Sum-rule bounds on the π polarizability of 2-fluorothiophene

2-Fluorothiophene, C₄H₃FS, is the planar ring S–C(F)–CH–CH–CH, numbered 1 to 5 in that order, with F6 on C2. The ring atoms lie on a circle in the yz plane, with z pointing from its centre to S1 and numbers increasing from +z towards +y, and outside bonds are radial. It has S1–C2 = 1.73, C2–C3 = 1.38, C3–C4 = 1.42, C4–C5 = 1.38, C5–S1 = 1.72, C2–F6 = 1.32 and C–H = 1.09 Å. Ĥ is the Coulomb Hamiltonian of 8 π electrons (44 more are frozen) in 6 orbitals: π₁² π₂² π₃² π₄² of Hartree–Fock (RHF) in cc-pVDZ, and the 2 virtual π combinations closest to the STO-3G space. Its rounded integrals define a finite-basis problem, not the continuum one. Energies are in Eh, with totals counted from E(RHF) = −650.146 Eh. The Fock levels are π₁ −0.720 (85% on F6), π₂ −0.527 (32% on S1), π₃ −0.355 (53% on S1), π₄ −0.330 (37% on C5), π₅ 0.206 (33% on C2) and π₆ 0.345 (37% on C4). Percentages are uncertified weights of orbitals on atoms and, below, of vectors in excitations i → a of the RHF determinant (only the largest are listed).

ψ is the lowest of 105 ¹A′ states (in Cs). An excited state n, at ω above it, has strength s = |⟨n|Z|ψ⟩|², where Z sums the electrons' coordinates. Bound α_zz = 2Σs/ω, and likewise α_yy, in atomic units, from the sums m_k = Σsωᵏ, which are expectation values in ψ, and a sharp floor under ω. Bounds are rounded outwards. Widths are taken from the printed bounds; other table entries, intermediate steps and diagnostics use unrounded values.

Z takes ψ into 104 excited ¹A′ states, as 60% π₃ → π₅ and 33% π₄ → π₆. The lowest (55% π₃ → π₅) has ω ≥ Δ = 0.294. Both ψ and Δ come from an untimed diagonalization, and are then verified. The sums are m₀ = 3.94997, m₁ = 1.72414, m₂ = 0.790789 and m₃ = 0.384788. Putting every ω at Δ gives Unsöld's α_zz ≤ 2m₀/Δ = 7.8999/0.294 ≈ 26.9. The mean is a₁ = m₁/m₀ = 0.43649, so by convexity α_zz ≥ 7.8999/0.43649 ≈ 18.0. With the variance b₁² = m₂/m₀ − a₁² ≈ 0.00967, the worst case is a 2×2 matrix with elements a₁, b₁ and a* that has one level at Δ. That needs a* = 0.294 + 0.00967/(0.43649 − 0.294) ≈ 0.3619, so α_zz ≤ 7.8999/(0.43649 − 0.00967/0.3619) ≈ 19.3. From m₃ the true element is a₂ ≈ 0.6002, and 7.8999/(0.43649 − 0.00967/0.6002) ≈ 18.79 is a lower bound again. In general the sums through m_2k fix k Lanczos steps, and α_zz = 2m₀/(a₁ − b₁²/(a₂ − b₂²/…)). As the derivatives of 1/ω alternate in sign, this is too low when cut off after a_k (Gauss), and too high when closed by the a* that puts a pole at Δ (Radau):
k | a_k | b_k | a* | α_zz ≥ | ≤ | width/middle
1 | 0.4365 | 0.09836 | 0.3619 | 18.0 | 19.3 | 7.0%
2 | 0.6002 | 0.2714 | 0.6031 | 18.79 | 18.98 | 1.0%
3 | 0.9222 | 0.4073 | 0.8141 | 18.903 | 18.943 | 0.21%
4 | 1.431 | 0.6207 | 0.9183 | 18.9228 | 18.9328 | 0.053%
5 | 1.505 | 0.6797 | 1.081 | 18.9278 | 18.9307 | 0.015%

The 5 steps take 0.5 ms. At k = 2, Gauss puts the rounded strengths 3.238 at 0.390 and 0.712 at 0.646, and Radau 0.837 at 0.294, 3.016 at 0.462 and 0.096 at 0.884. The uncertified spectrum's main lines are 0.517 at 0.295 (55% π₃ → π₅), 1.67 at 0.393 (26% π₃ → π₅) and 1.41 at 0.502 (44% π₂ → π₅). Radau's pole at Δ gives 30% of its bound, and the real level 19% of α_zz. The upper side has 26% of the unrounded slack. The oscillator strengths sum to 2m₁ = 3.45, against 8 active electrons.

Y takes ψ into 104 excited ¹A′ states, as 67% π₄ → π₅ and 22% π₃ → π₆. The lowest (55% π₃ → π₅) has ω ≥ Δ = 0.294. Here m₀ = 3.349, so α_yy ≤ 6.699/0.294 ≈ 22.8, and then:
k | a_k | b_k | a* | α_yy ≥ | ≤ | width/middle
1 | 0.4337 | 0.08848 | 0.3500 | 15.44 | 16.29 | 5.4%
2 | 0.7110 | 0.2777 | 0.5076 | 15.84 | 15.97 | 0.82%
3 | 0.9513 | 0.4330 | 0.7165 | 15.901 | 15.926 | 0.16%

By each table's last row, the difference α_zz − α_yy lies in [3.0018, 3.0297], and its sign is settled at k = 1. At a frequency ν < 0.294, 2/ω becomes 1/(ω − ν) + 1/(ω + ν). At k = 5, the ν² coefficient of α_zz lies in [122.96, 123.48], and α_zz(ν) in:
ν | k = 1 | k = 2 | k = 5
0.088 | [18.8, 20.5] | [19.72, 20.04] | [19.9392, 19.9477]
0.18 | [21.8, 26.1] | [23.4, 24.8] | [24.247, 24.342]
0.26 | [28.0, 54.3] | [32.4, 45.6] | [37.6, 41.0]